Extinction rate of a population with dormancy

Each site of an infinite chain is empty (0) or holds a particle (active, A, or dormant, D). Strings of adjacent sites change as follows:
A → 0 at rate 1
A → D at rate 0.5
D → A at rate 1.5
A0 → AA and 0A → AA at rate 2 each
A0 → 0A and 0A → A0 at rate 0.75 each
Bound the gap α above the empty state: the supremum of the rates at which the mean particle number decays exponentially from every finite start.

Bounds are rounded outwards (lower ones down, upper ones up).

Let [w] count the occurrences of a pattern w, with * for any site, and let a prime denote the expected rate of change. Empty sites can be eliminated, as in [A0] = [A] − [AA] − [AD]. Then
[A]′ = 2.5[A] + 1.5[D] − 4[AA] − 2[AD] − 2[DA]
[D]′ = 0.5[A] − 1.5[D]
[AA]′ = 4[A] − 8.5[AA] − 0.5[AD] − 0.5[DA] + 5.5[A*A] − 4[AAA] + 0.75[AAD] − 5.5[ADA] + 0.75[DAA]
[AD]′ = 0.5[AA] − 3.75[AD] + 1.5[DD] + 2.75[A*D] − 2[AAD] − 2.75[ADD] + 0.75[DAD]
[DA]′ = 0.5[AA] − 3.75[DA] + 1.5[DD] + 2.75[D*A] − 2[DAA] + 0.75[DAD] − 2.75[DDA]
[DD]′ = 0.5[AD] + 0.5[DA] − 3[DD]

Lower bounds. These equations need not close. It is enough to find a combination F, at least a multiple of the particle number, with F′ ≤ −γF in every finite configuration; then α ≥ γ.
- F = 8[A] + 3[D] has F′ = 21.5[A] + 7.5[D] − 32[AA] − 16[AD] − 16[DA]. On the configurations A, D, AA, AD, DA, DD, −F′/F is −2.69, −2.50, −0.69, −1.18, −1.18, −2.50. In general −F′ + 2.69F = 0.02[A] + 0.57[D] + 32[AA] + 16[AD] + 16[DA] ≥ 0, which does not show decay.
- F = 100[A] + 62[D] − 47[AA] − 41[AD] − 41[DA] − 31[DD] = 49[A] + 31[D] + 41[0A] + 31[0D] + 10[A0] + 4[AA] has F′ = 93[A] + 57[D] − 41.5[AA] − 38.25[AD] − 38.25[DA] − 30[DD] − 258.5[A*A] − 112.75[A*D] + 188[AAA] + 46.75[AAD] + 258.5[ADA] + 112.75[ADD] − 112.75[D*A] + 46.75[DAA] − 61.5[DAD] + 112.75[DDA]. On the configurations A, D, AA, AD, DA, DD, −F′/F is −0.93, −0.92, −0.94, −0.92, −0.92, −0.90. In general −F′ + 0.95F = 1.9[D] + 0.85[AA] + 1.3[AD] + 1.3[DA] + 0.55[DD] + 2[0A0] + 258.5[A0A] + 112.75[A0D] + 68.5[AAA] + 64[AAD] + 112.75[D0A] + 64[DAA] + 59.5[DAD] ≥ 0, which does not show decay.

Upper bounds. Ending the process once its particles span more than 2 sites only speeds the decay. The shapes A, D, AA, AD, DA, DD then have the generator G = [[−5.5,0.5,4,0,0,0], [1.5,−1.5,0,0,0,0], [2,0,−8.5,0.5,0.5,0], [0,1,1.5,−5.75,0,0.5], [0,1,1.5,0,−5.75,0.5], [0,0,0,1.5,1.5,−3]]. The vector f = (17, 82, 8, 25, 25, 42) has −Gf = (20.5, 97.5, 9, 28.75, 28.75, 51) ≤ 1.22f, so α ≤ 1.22. Widths 1, 2, 3, 5, 7 with f optimized give 1.33, 1.19, 1.03, 0.746, 0.559 (the last in 2 s).

An F with F′ ≥ −γF likewise gives α ≤ γ. Linear programs over the patterns up to each length, verified in integers, give:
length | α ≥ | α ≤ | seconds
1 | fails (≈ −2.7) | 0.634 | 0.2
2 | fails (≈ −0.94) | 0.304 | 0.3
3 | fails (≈ −0.43) | 0.143 | 0.3
4 | fails (≈ −0.25) | 0.0788 | 0.7
5 | fails (≈ −0.17) | 0.0479 | 8

So α ≤ 0.0479, and none of these lower bounds is positive.